Barta bounds for the 3dπ level of SN²²⁺ at R = 0.5

An electron in ℝ³ has H = −½Δ − 16/r_A − 7/r_B in atomic units, with A and B fixed 0.5 apart. With ξ = (r_A+r_B)/0.5 and η = (r_B−r_A)/0.5, 3dπ is ρe^(iφ)f(ξ)g(η), in cylindrical ρ and φ, where f has no node and g has one node. We enclose its energy E without any integral.

Bounds are rounded outwards (lower ones down, upper ones up). Gaps come from the printed bounds.

For E = −8p², 2r_Ar_B(H−E) acts on fg as the sum of
X = −(ξ²−1)∂² − 4ξ∂ + p²(ξ²−1) − 11.5ξ and Y = −(1−η²)∂² + 4η∂ + p²(1−η²) − 4.5η.
X's lowest eigenvalue α and Y's second β grow with p and cancel at 3dπ, so α + β ≥ 0 at some p proves E ≥ −8p². Barta's inequality, applied between the nodes, keeps them within the ranges of Xf/f and Yg/g for trial functions with the right numbers of nodes. These ratios have poles unless Xf and Yg vanish at the nodes.

From below, take p = 1.905, t = (ξ−1)/(ξ+1) in [0,1), and f = (ξ+1)^(1.02) e^(−1.905ξ)h(t). Then Xf/f has the term (3.81×3.02 − 11.5)ξ ≥ 0.0062, and the rest is −5.9262 − 2.0604t − [t(1−t)²h″ + (2 − 7.58t − 2.04t²)h′]/h. Put h = exp(∫v dt) with v = 0.24. That makes the rest
−6.4062 − 0.2988t + 0.6048t² − 0.0576t³,
whose turning and end values are −6.4062 at t = 0, −6.4440 at 0.26 and −6.1578 at 1. Adding the ξ term's 0.0062, α ≥ −6.438.
Put g = (η−0.39)exp(∫v dη) with v = ℓ + (η−0.39)(0.42 − 0.09η), where ℓ ≈ 0.9199 has the least degree that makes Yg vanish at 0.39. Then Yg/g = 3.6290 − 4.5η − 3.6290η² − (1−η²)(1.0268 + 0.5082η + 0.0710η² − 0.0819η³ + 0.0081η⁴) + 4η(0.7561 + 0.4551η − 0.09η²) − (−3.8775 − 2.0198η − 0.84η² + 0.18η³), the last bracket coming from differentiating the factor (η−0.39). That is
6.4797 + 0.0361η − 0.0128η² + 0.0501η³ + 0.0629η⁴ − 0.0819η⁵ + 0.0081η⁶,
whose turning and end values are 6.5336 at η = −1, 6.4575 at −0.59 and 6.5423 at 1. So β ≥ 6.457, α + β ≥ 0.019, and E ≥ −8(1.905)² ≥ −29.04. Here and below, coefficients are shown rounded, but each step and value uses the exact ones.

From above, take p = 1.89, and f = (ξ+1)^(1.042) e^(−1.89ξ)h(t). Then Xf/f has the term (3.78×3.042 − 11.5)ξ ≤ −0.00124, and the rest is −6.0228 − 2.1278t − [t(1−t)²h″ + (2 − 7.476t − 2.084t²)h′]/h. Put h = exp(∫v dt) with v = 0.223. That makes the rest
−6.4688 − 0.5103t + 0.5642t² − 0.0497t³,
whose turning and end values are −6.4688 at t = 0, −6.5892 at 0.48 and −6.4646 at 1. Adding the ξ term's −0.00124, α ≤ −6.465.
Put g = (η−0.386)exp(∫v dη) with v = ℓ + (η−0.386)(0.408 − 0.079η), where ℓ ≈ 0.9072 has the least degree that makes Yg vanish at 0.386. Then Yg/g = 3.5721 − 4.5η − 3.5721η² − (1−η²)(1.0005 + 0.4995η + 0.0738η² − 0.0693η³ + 0.0062η⁴) + 4η(0.7497 + 0.4385η − 0.079η²) − (−3.8843 − 1.9723η − 0.816η² + 0.158η³)
= 6.4559 − 0.0284η − 0.0754η² + 0.0947η³ + 0.0676η⁴ − 0.0693η⁵ + 0.0062η⁶,
whose turning and end values are 6.4573 at η = −1, 6.4336 at −0.77, 6.4582 at −0.15, 6.4358 at 0.60 and 6.4513 at 1. So β ≤ 6.459, α + β ≤ −0.006, and E ≤ −8(1.89)² ≤ −28.57.

At p = 1.905, α's floor −6.438 becomes −7.99 without the coefficient 0.24. At p = 1.905, β's floor 6.457 becomes 5.50 with the node 0.39 at 0.34, 5.85 with the node 0.39 at 0.44, 4.19 without the coefficient 0.42 and 6.03 without the coefficient −0.09. Without (ξ+1)^(1.02), Xf/f would fall like −3.88ξ and give no bound.

Tuning p, the nodes and the polynomials in the two exponents, of the listed degrees in t and η, gives these bounds on E. It starts from a fit to the finite-difference results below. The slack is how far the floors lie under α and β at the true p.
degrees | lower | upper | gap/(−E) | slack under α, β | time
0, 1 | −40.5 | −24.6 | 55% | 2, 2 | 30 ms
0, 2 | −33.0 | −26.9 | 21% | 2, 0.2 | 60 ms
1, 3 | −28.92 | −28.61 | 1.1% | 0.008, 0.005 | 80 ms
1, 4 | −28.91 | −28.63 | 0.97% | 0.008, 0.004 | 90 ms
2, 5 | −28.8794 | −28.8731 | 0.022% | 0.001, 0.0002 | 90 ms
3, 7 | −28.87572 | −28.87539 | 0.0011% | 1×10⁻⁵, 2×10⁻⁵ | 0.1 s
4, 9 | −28.8756444 | −28.8756348 | 3.3×10⁻⁵% | 2×10⁻⁶, <10⁻⁶ | 0.1 s

Finite differences, uncertified, give E ≈ −28.8756 and α = −β ≈ −6.470, with g vanishing at η ≈ 0.387.